The order of the low levels of CHeH⁷⁺ (line with spacings R and 3R/2, R = 0.8 bohr)

Two electrons move in the continuum around fixed nuclei: H, C and He lie on a line in that order, with spacings R and 3R/2, where R = 0.8. In atomic units Ĥ = h₁ + h₂ + 1/r₁₂, with h = −∇²/2 − 1/r_H − 6/r_C − 2/r_He. Energies omit the nuclear repulsion, 6/0.8 + 12/1.2 + 2/2 = 18.5. The point group is C∞v, of whose rotations about the z axis only multiples of 45° are used to sort the states. Levels are numbered 1¹Σ⁺, 2¹Σ⁺, … in each sector. How much of their order can be proved?

Bounds are rounded outwards (lower ones down, upper ones up). Gaps come from the printed numbers.

The states of h below −2 are counted by the eigenvalues above 1 of its Birman–Schwinger kernel. Expanding that in 1950 Sturmians, with a bound on the rest, shows that eigenvalue number 31 is at most 0.952, so there are only 30: 10×σ + 6×π + 3×δ + φ. Gaussian orbitals |i⟩ approximate those, and 6×σ + 3×π + δ more allow for correlation. Bounds on their residuals prove h ≥ Σ eᵢ|i⟩⟨i| − 2(1 − P), where P projects on all 44. These are the main ones used below, with their radius about the centre of charge, their mean inverse distance from each kind of centre (which shows where they sit) and their e:

orbital | √⟨r²⟩ | ⟨1/r_H⟩ | ⟨1/r_C⟩ | ⟨1/r_He⟩ | e
1σ | 0.339 | 1.25 | 6.00 | 0.83 | −20.923
2σ | 0.885 | 0.89 | 1.37 | 1.70 | −8.164
3σ | 1.03 | 1.75 | 1.62 | 0.72 | −7.324
1π | 0.852 | 1.00 | 1.60 | 0.78 | −7.004
4σ | 1.2 | 0.75 | 1.16 | 1.62 | −5.324
2π | 1.4 | 0.74 | 0.85 | 0.88 | −4.229
5σ | 1.6 | 0.81 | 0.86 | 0.76 | −4.021
1δ | 1.5 | 0.67 | 0.81 | 0.62 | −3.779
3π | 1.8 | 0.67 | 0.81 | 0.52 | −3.581
6σ | 2.0 | 0.82 | 0.82 | 0.44 | −3.547

Without repulsion a configuration has its bare energy, the sum of its e. A state with an electron outside P is only known to lie above −20.923 − 2 = −22.923, a ceiling on every bound from these orbitals. Bazley's projection restores part of the repulsion: by Cauchy–Schwarz, 1/r₁₂ is at least the operator that is (Q r₁₂ Q)⁻¹ on a set Q of configurations and 0 elsewhere, so that replacement lowers every level. Here Q holds all 1936 products, and the true Ĥ in the same space gives upper bounds (40 s). Each gap is relative to the level's distance below the one-electron ion at −20.918.

level | leading configuration (uncertified) | its bare energy | lower | upper | gap
1¹Σ⁺ | (1σ)² 99% | −20.923 − 20.923 = −41.846 | −38.531 | −38.231 | 1.7%
1³Σ⁺ | 1σ 2σ 96% | −20.923 − 8.164 = −29.087 | −27.929 | −27.913 | 0.23%
2¹Σ⁺ | 1σ 2σ 95% | −20.923 − 8.164 = −29.087 | −27.836 | −27.799 | 0.54%
2³Σ⁺ | 1σ 3σ 97% | −20.923 − 7.324 = −28.247 | −27.024 | −27.003 | 0.35%
3¹Σ⁺ | 1σ 3σ 95% | −20.923 − 7.324 = −28.247 | −26.834 | −26.764 | 1.2%
1³Π | 1σ 1π 98% | −20.923 − 7.004 = −27.927 | −26.576 | −26.552 | 0.43%
1¹Π | 1σ 1π 96% | −20.923 − 7.004 = −27.927 | −26.440 | −26.387 | 0.97%
3³Σ⁺ | 1σ 4σ 97% | −20.923 − 5.324 = −26.247 | −25.271 | −25.242 | 0.67%
4¹Σ⁺ | 1σ 4σ 95% | −20.923 − 5.324 = −26.247 | −25.186 | −25.134 | 1.2%
2³Π | 1σ 2π 98% | −20.923 − 4.229 = −25.152 | −24.358 | −24.335 | 0.67%
2¹Π | 1σ 2π 97% | −20.923 − 4.229 = −25.152 | −24.348 | −24.322 | 0.76%
4³Σ⁺ | 1σ 5σ 94% | −20.923 − 4.021 = −24.944 | −24.201 | −24.184 | 0.52%
5¹Σ⁺ | 1σ 5σ 91% | −20.923 − 4.021 = −24.944 | −24.167 | −24.138 | 0.90%
1³Δ | 1σ 1δ 97% | −20.923 − 3.779 = −24.702 | −23.948 | −23.924 | 0.80%
1¹Δ | 1σ 1δ 97% | −20.923 − 3.779 = −24.702 | −23.945 | −23.920 | 0.83%
5³Σ⁺ | 1σ 6σ 94% | −20.923 − 3.547 = −24.470 | −23.805 | −23.783 | 0.77%
3³Π | 1σ 3π 95% | −20.923 − 3.581 = −24.504 | −23.791 | −23.769 | 0.77%

The same calculation puts every other level at −23.748 or above, so exactly 5·1 + 3·2 + 5·3 + 4·6 = 50 states lie lower, counting each level's spin and spatial degeneracy. The proved order is 1¹Σ⁺ < 1³Σ⁺ < 2¹Σ⁺ < 2³Σ⁺ < 3¹Σ⁺ < 1³Π < 1¹Π < 3³Σ⁺ < 4¹Σ⁺ < {2³Π, 2¹Π} < 4³Σ⁺ < 5¹Σ⁺ < {1³Δ, 1¹Δ} < {5³Σ⁺, 3³Π}, with overlapping enclosures in braces.

Separate Temple–Lehmann bounds with correlated Gaussians narrow 1¹Σ⁺ to [−38.2427878, −38.2427634], 1³Σ⁺ to [−27.91583, −27.91475] and 1³Π to [−26.554738, −26.554113].

Where one configuration makes up at least half of both a triplet and a singlet of the same symmetry, the best of these enclosures test Hund's rule. The means are those of the pure configuration in each spin:

configuration | levels | ⟨r₁₂⟩ | ⟨1/r₁₂⟩ | singlet − triplet | lower level
1σ 2σ | 1³Σ⁺, 2¹Σ⁺ | 0.965, 0.930 | 1.24, 1.40 | [0.07875, 0.11683] | triplet
1σ 3σ | 2³Σ⁺, 3¹Σ⁺ | 0.937, 0.911 | 1.26, 1.54 | [0.169, 0.260] | triplet
1σ 1π | 1³Π, 1¹Π | 0.840, 0.790 | 1.43, 1.67 | [0.114113, 0.167738] | triplet
1σ 4σ | 3³Σ⁺, 4¹Σ⁺ | 1.22, 1.20 | 1.01, 1.14 | [0.056, 0.137] | triplet
1σ 2π | 2³Π, 2¹Π | 1.39, 1.39 | 0.840, 0.857 | [−0.013, 0.036] | undecided
1σ 5σ | 4³Σ⁺, 5¹Σ⁺ | 1.58, 1.57 | 0.807, 0.866 | [0.017, 0.063] | triplet
1σ 1δ | 1³Δ, 1¹Δ | 1.44, 1.44 | 0.809, 0.815 | [−0.021, 0.028] | undecided